Electron capture from hydrogen (n = 1) into Ti²¹⁺ (n = 12)

An electron in ℝ³ has H = −½Δ − 22/r_A − 1/r_B in atomic units, with A and B fixed R apart. In ξ = (r_A+r_B)/R and η = (r_B−r_A)/R, the level 12oσ of TiH²²⁺ has axial angular momentum m = 0, no node in ξ and 11 nodes in η, and 13qσ has one more in η (the names are those of the united atom). How close do their energies E come for 15 ≤ R ≤ 20?

Bounds are rounded outwards (lower ones down, upper ones up). Percentages and the tables' bounds on the gap come from the printed numbers.

A's n = 12 parabolic state with n₁ = 0, n₂ = 11 has E ≈ −121/72 − 1/R − 9/R² − 954/(11R³), and B's n = 1 state with n₂ = 0 has E ≈ −1/2 − 22/R. To order 1/R these uncertified curves meet at 21/(85/72) = 17.8, and with all their terms at 17.1. Their combinations have 11 + 0 = 11 or 12 nodes in η.

With E = −2p²/R², 2r_Ar_B(H−E) is the sum of X = −∂(ξ²−1)∂ + p²(ξ²−1) − 23Rξ on ξ > 1 and Y = −∂(1−η²)∂ + p²(1−η²) − 21Rη on |η| < 1. Both levels use X's lowest eigenvalue α, with Y's twelfth or 13th β. Those never coincide, so 12oσ and 13qσ can't cross. As α + β grows with p and vanishes at a level, the level is above a trial energy exactly when α + β > 0 there. On Laguerre and Legendre series, X and Y are diagonal plus a sum of squares. Dropping the squares beyond a cut gives exact floors under α and β, and zeroing the coefficients beyond it gives ceilings.
At R = 17.1 and p = 16.3, 12oσ has α ≤ −374.5 and β ≤ 374.0, so α + β ≤ −0.5, and 13qσ has α ≥ −375 and β ≥ 376, so α + β ≥ 1. In Y, 265.7(1−η²) − 359.1η crests at η = −0.68 with the value 387.0, 13.1 above 12oσ's β ≈ 373.9, so the electron has to tunnel from B to A.

At 17.1, cuts at N Laguerre and L Legendre terms give:
N | L | 12oσ | 13qσ | apart by at least | time
3 | 20 | [−5.81, −1.68] | [−5.50, −1.46] | overlap | 10 ms
3 | 23 | [−3.72, −1.79] | [−2.94, −1.64] | overlap | 10 ms
3 | 26 | [−2.17, −1.80] | [−1.87, −1.75] | overlap | 10 ms
3 | 29 | [−1.855, −1.821] | [−1.832, −1.786] | overlap | 20 ms
4 | 32 | [−1.8256, −1.8251] | [−1.7891, −1.7885] | 0.036 | 20 ms
5 | 35 | [−1.8252, −1.8251] | [−1.7887, −1.7886] | 0.0364 | 20 ms

From 15 to 20 the two trade places. The last column has each one's probability (uncertified) of being on B's side of the crest in Y's potential.
R | 12oσ | 13qσ | gap ≤ | on B
15 | [−2.00, −1.99] | [−1.84, −1.83] | 0.17 | 0.81, 0.16
16 | [−1.902, −1.901] | [−1.822, −1.821] | 0.081 | 0.76, 0.20
16.5 | [−1.862, −1.861] | [−1.810, −1.809] | 0.053 | 0.65, 0.30
17.1 | [−1.82517, −1.82516] | [−1.78863, −1.78862] | 0.0366 | 0.28, 0.67
17.5 | [−1.812, −1.811] | [−1.766, −1.765] | 0.047 | 0.09, 0.86
19 | [−1.79, −1.78] | [−1.67, −1.66] | 0.13 | <0.01, 0.95
20 | [−1.78, −1.77] | [−1.61, −1.60] | 0.18 | <0.01, 0.95

A table says nothing between its rows, but the product RE falls as R grows, by the virial theorem. So on a stretch [x, y] the gap is at least (y × 13qσ's floor at y − x × 12oσ's ceiling at x)/y. For instance,
on [18.6, 20], (18.6×1.79 − 20×1.61)/20 ≥ 0.0547;
on [17.85, 18.6], (17.85×1.803 − 18.6×1.694)/18.6 ≥ 0.0362;
on [17.46, 17.85], (17.46×1.812 − 17.85×1.744)/17.85 ≥ 0.0284;
on [17.21, 17.46], (17.21×1.82 − 17.46×1.769)/17.46 ≥ 0.0249;
on [17.01, 17.21], (17.01×1.829 − 17.21×1.783)/17.21 ≥ 0.0247;
on [16.78, 17.01], (16.78×1.842 − 17.01×1.793)/17.01 ≥ 0.0240;
on [15.69, 16.43], (15.69×1.928 − 16.43×1.812)/16.43 ≥ 0.0291;
on [15, 15.69], (15×1.99 − 15.69×1.827)/15.69 ≥ 0.0754.
9 stretches prove a gap of at least 0.0200, 22 stretches (0.5 s) prove 0.0340, and 50 stretches (1.1 s) prove 0.0360. So the least gap is in [0.0360, 0.0366], which fixes it to 1.7%; its top end is 7.3% of hydrogen's n = 1 binding energy.

The slopes of the two series differ by 21/R² − 18/R³ − 260/R⁴ = 0.0652 at R = 17.1. With that, Landau–Zener theory (no bound) gives even odds of capture in one passage at the radial speed π(0.0366)²/(2 ln 2 × 0.0652) = 0.047.